H₄³⁺ as a long rectangle: a two-sided bound from Temple's inequality, with the next level bounded by Sturmians

An electron moves around these fixed nuclei, with positions (x, y, z) in bohr:
  1: charge 1 at (0.6, 0.3, 0)
  2: charge 1 at (0.6, −0.3, 0)
  3: charge 1 at (−0.6, 0.3, 0)
  4: charge 1 at (−0.6, −0.3, 0)
E is the ground-state energy. In atomic units, without the constant repulsion between the nuclei, H = −∇²/2 + V, where V is the sum over the nuclei of −(charge)/(distance from the nucleus). Write Δ for ∇².
A variational calculation with many Gaussians gives E ≈ −3.5872 (computed). It guides the search, but the proof does not rely on it. The task is to bound E from both sides, without a basis set. Proved bounds are rounded outwards at each step, and the window comes from the printed bounds.

Let E₁ be the next level among states that are even in x, y and z, as the lowest one is. On these states (H − E)(H − E₁) ≥ 0, as no level lies between. For a trial state with mean ⟨H⟩ < E₁ and variance σ² = ⟨H²⟩ − ⟨H⟩², that gives
  ⟨H⟩ − σ²/(E₁ − ⟨H⟩) ≤ E ≤ ⟨H⟩ (Temple's inequality).
E₁ may be replaced by a proved lower bound that is still above ⟨H⟩, but not by a variational estimate, which is too high. So first bound E₁ from below.

Let T = (k² − ∇²)/2. By the Birman–Schwinger principle, H has as many levels below −k²/2 as −kT⁻¹V has eigenvalues above k. For one nucleus of charge Z, that operator's eigenvalues are Z/n, and its eigenfunctions are the Sturmians of shell n, which are hydrogen-like orbitals that all have the exponent k. Keep the shells n ≤ N on each nucleus, and raise its other eigenvalues to Z/(N + 1). In the inner product ⟨f|T|g⟩, that gives
  −kT⁻¹V ≤ C + F,
where the number C is the sum of Z/(N + 1) over the nuclei, and F is the sum of Z(1/n − 1/(N + 1)) times the projection on each shell that is kept. F has finite rank, so its eigenvalues are those of a small matrix of the Sturmians' overlaps. These are polynomials times exponentials, such as (1 + kR) exp(−kR) for two 1s Sturmians a distance R apart. If C plus F's second largest eigenvalue on these states is at most k, then E₁ ≥ −k²/2. Here are the smallest such k, rounded up, as shells are added:
  N | size of the matrix | C | k | F's two largest eigenvalues | −k²/2, rounded down
  1 | 1 | 2.000 | 2.01 | 1.108 and no other | −2.1
  2 | 4 | 1.333 | 1.69 | 1.828, 0.347 | −1.5
One more step, not shown, raises the bound by less than 5% of its distance from the computed E, so it is not kept. At k = 1.69, the condition was verified in interval arithmetic, which proves E₁ ≥ −1.5.

Terms that are alike share a coefficient, and are written as sums:
  Σ is over all the nuclei
  Σ_K is over the pairs (1, 2) and (3, 4), 0.60 apart
  Σ_L is over the pairs (1, 3) and (2, 4), 1.2 apart
  Σ_M is over the pairs (1, 4) and (2, 3), 1.3 apart
Inside a sum, a is the electron's distance from the first nucleus and b from the second. So |∇a| = 1 and Δa = 2/a, and c = ∇a·∇b is the cosine of the angle between the directions to the two nuclei. Also r² = x² + y² + z².

Now take ψ = P, with P a combination of Slater-like functions, so that Hψ = VP − ΔP/2. The variance is the mean square of Hψ/ψ − ⟨H⟩, the deviation of the local energy. The tables of regions show where that is large, but do not steer the search. Each round scans a fixed list of functions, with exponents and constants sized from the variational calculation, skipping any that are nearly combinations of those in use. Of the candidates that do not raise ⟨H⟩ too far, it keeps the one that gives the least σ². The others shown are sampled afterwards, favouring a low σ² or ⟨H⟩ but leaving out near-ties with the one kept. These rounds are only computed, and the last state is then treated rigorously.

Using the computed E, draw an exponent at random near 0.9√(−2E), and round it. Start with equal orbitals on all the nuclei, P = Σ(exp(−2.3a)).
Then ⟨H⟩ ≈ −3.50 and σ² ≈ 1.7. Temple's correction is about 1.7/2.0 ≈ 0.85.

Round 1. The variance comes from these regions:
  region | probability | share of σ² | mean deviation there
  within 0.2 of a nucleus | 6% | 78% | 3.1
  in between | 83% | 22% | −0.2
  over 1 from every nucleus | 11% | under 0.5% | −0.01
Some of the candidates have these Laplacians:
  f = y² exp(−2.3√(2 + r²))/(2 + r²), Δf = (2/(2 + r²) − 16.1y²/((2 + r²)√(2 + r²)) − 14y²/(2 + r²)² + 5.29r²y²/(2 + r²)² + 11.5r²y²/((2 + r²)²√(2 + r²)) + 8r²y²/(2 + r²)³) exp(−2.3√(2 + r²)).
  f = Σ_M(exp(−0.46a − 1.84b) + exp(−1.84a − 0.46b)), Δf = Σ_M((−0.92/a − 3.68/b + 0.2116(17 + 8c)) exp(−0.46a − 1.84b) + (−3.68/a − 0.92/b + 0.2116(17 + 8c)) exp(−1.84a − 0.46b)).
  f = Σ_L((a − b) exp(−2.3a) + (b − a) exp(−2.3b)), Δf = Σ_L((2/a − 4.6(a − b)/a − 2/b + 4.6(c − 1) + 5.29(a − b)) exp(−2.3a) + (−2/a + 2/b − 4.6(b − a)/b + 4.6(c − 1) + 5.29(b − a)) exp(−2.3b)).
  f = Σ_L(b exp(−2.3a) + a exp(−2.3b)), Δf = Σ_L((2/b − 4.6b/a + 5.29b − 4.6c) exp(−2.3a) + (2/a − 4.6a/b + 5.29a − 4.6c) exp(−2.3b)).
  f = Σ_M((a − b) exp(−2.3a) + (b − a) exp(−2.3b)), Δf = Σ_M((2/a − 4.6(a − b)/a − 2/b + 4.6(c − 1) + 5.29(a − b)) exp(−2.3a) + (−2/a + 2/b − 4.6(b − a)/b + 4.6(c − 1) + 5.29(b − a)) exp(−2.3b)).
With the coefficients that minimize σ² for each of the 86 candidates, the results include:
  function | its coefficient | ⟨H⟩ | σ²
  y² exp(−2.3√(2 + r²))/(2 + r²) | 21 | −3.4606 | 1.53
  Σ_M(exp(−0.46a − 1.84b) + exp(−1.84a − 0.46b)) | −13 | −3.5825 | 0.0335
  Σ_L((a − b) exp(−2.3a) + (b − a) exp(−2.3b)) | 0.37 | −3.5743 | 0.104
  Σ_L(b exp(−2.3a) + a exp(−2.3b)) | −0.17 | −3.5294 | 1.62
  Σ_M((a − b) exp(−2.3a) + (b − a) exp(−2.3b)) | 0.35 | −3.5838 | 0.0255
  Σ_M(exp(−2.3b)/(1 + a) + exp(−2.3a)/(1 + b)) | 18 | −3.5331 | 1.38
Keep Σ_M((a − b) exp(−2.3a) + (b − a) exp(−2.3b)). Rounded, P = Σ(exp(−2.3a)) + 0.35 Σ_M((a − b) exp(−2.3a) + (b − a) exp(−2.3b)).
Then ⟨H⟩ ≈ −3.584 and σ² ≈ 0.026. Temple's correction is about 0.026/2.1 ≈ 0.012.

Round 2. The variance comes from these regions:
  region | probability | share of σ² | mean deviation there
  within 0.2 of a nucleus | 5% | 23% | 0.03
  in between | 83% | 61% | −0.03
  over 1 from every nucleus | 12% | 16% | 0.17
Some of the candidates have these Laplacians:
  f = Σ_K(b² exp(−2.3a) + a² exp(−2.3b)), Δf = Σ_K((6 − 4.6b²/a + 5.29b² − 9.2bc) exp(−2.3a) + (6 − 4.6a²/b + 5.29a² − 9.2ac) exp(−2.3b)).
  f = Σ_M(b² exp(−2.3a) + a² exp(−2.3b)), Δf = Σ_M((6 − 4.6b²/a + 5.29b² − 9.2bc) exp(−2.3a) + (6 − 4.6a²/b + 5.29a² − 9.2ac) exp(−2.3b)).
  f = Σ_M(exp(−2a − 2b)), Δf = Σ_M((−4/a − 4/b + 8 + 8c) exp(−2a − 2b)).
  f = Σ(exp(−6a)), Δf = Σ((36 − 12/a) exp(−6a)).
  f = Σ_K((a − b)² exp(−1.15a − 1.15b)), Δf = Σ_K((4(a − b)/a − 2.3(a − b)²/a − 4(a − b)/b − 2.3(a − b)²/b + 4(1 − c) + 2.645(1 + c)(a − b)²) exp(−1.15a − 1.15b)).
With the coefficients that minimize σ² for each of the 84 candidates, the results include:
  function | its coefficient | ⟨H⟩ | σ²
  Σ_K(b² exp(−2.3a) + a² exp(−2.3b)) | −0.026 | −3.5858 | 0.0196
  Σ_M(b² exp(−2.3a) + a² exp(−2.3b)) | no gain (meaning under about 1%)
  Σ_M(exp(−2a − 2b)) | −0.21 | −3.5833 | 0.0239
  Σ(exp(−6a)) | −0.026 | −3.5843 | 0.0198
  Σ_K((a − b)² exp(−1.15a − 1.15b)) | −0.19 | −3.5850 | 0.0149
Keep Σ_K((a − b)² exp(−1.15a − 1.15b)). Rounded, P = Σ(exp(−2.3a)) + 0.31 Σ_M((a − b) exp(−2.3a) + (b − a) exp(−2.3b)) − 0.2 Σ_K((a − b)² exp(−1.15a − 1.15b)).
Then ⟨H⟩ ≈ −3.5850 and σ² ≈ 0.015. Temple's correction is about 0.015/2.1 ≈ 0.0071.

Round 3. The variance comes from these regions:
  region | probability | share of σ² | mean deviation there
  within 0.2 of a nucleus | 5% | 26% | 0.04
  in between | 83% | 47% | −0.02
  over 1 from every nucleus | 12% | 27% | 0.16
Some of the candidates have these Laplacians:
  f = x² exp(−2.3√(0.5 + r²))/(0.5 + r²), Δf = (2/(0.5 + r²) − 16.1x²/((0.5 + r²)√(0.5 + r²)) − 14x²/(0.5 + r²)² + 5.29r²x²/(0.5 + r²)² + 11.5r²x²/((0.5 + r²)²√(0.5 + r²)) + 8r²x²/(0.5 + r²)³) exp(−2.3√(0.5 + r²)).
  f = exp(−4√(2 + r²)), Δf = (16r²/(2 + r²) + 4r²/((2 + r²)√(2 + r²)) − 12/√(2 + r²)) exp(−4√(2 + r²)).
  f = Σ_L((a + b) exp(−1.15a − 1.15b)), Δf = Σ_L((2/a − 2.3(a + b)/a + 2/b − 2.3(a + b)/b − 4.6(1 + c) + 2.645(1 + c)(a + b)) exp(−1.15a − 1.15b)).
  f = Σ_M(ab exp(−3a − 3b)), Δf = Σ_M((2a/b + 2b/a − 6a(2 + c) − 6b(2 + c) + 2c + 18ab(1 + c)) exp(−3a − 3b)).
  f = Σ(a exp(−2.3a)), Δf = Σ((2/a − 9.2 + 5.29a) exp(−2.3a)).
With the coefficients that minimize σ² for each of the 79 candidates, the results include:
  function | its coefficient | ⟨H⟩ | σ²
  x² exp(−2.3√(0.5 + r²))/(0.5 + r²) | −0.35 | −3.58517 | 0.0132
  exp(−4√(2 + r²)) | 64 | −3.58678 | 0.00266
  Σ_L((a + b) exp(−1.15a − 1.15b)) | no gain
  Σ_M(ab exp(−3a − 3b)) | 4.3 | −3.58587 | 0.00785
  y² exp(−2.3√(2 + r²))/(2 + r²) | −0.80 | −3.58528 | 0.0145
  Σ(a exp(−2.3a)) | no gain
Keep exp(−4√(2 + r²)). Rounded, P = Σ(exp(−2.3a)) + 0.22 Σ_M((a − b) exp(−2.3a) + (b − a) exp(−2.3b)) − 0.34 Σ_K((a − b)² exp(−1.15a − 1.15b)) + 64 exp(−4√(2 + r²)).
Then ⟨H⟩ ≈ −3.5868 and σ² ≈ 0.0027. Temple's correction is about 0.0027/2.1 ≈ 0.0013.
One more round finds a smaller σ², but it is below the search's preset floor on σ², so that state is not kept, and the search stops.

For the last state kept, integration with interval arithmetic on boxes, with separate bounds at the nuclei and far away, gives −3.58688 ≤ ⟨H⟩ ≤ −3.58667 and σ² ≤ 0.00269. Temple's correction is at most 0.00269/2.08 ≤ 0.00130, which proves −3.58818 ≤ E ≤ −3.58667, a window of 0.0015.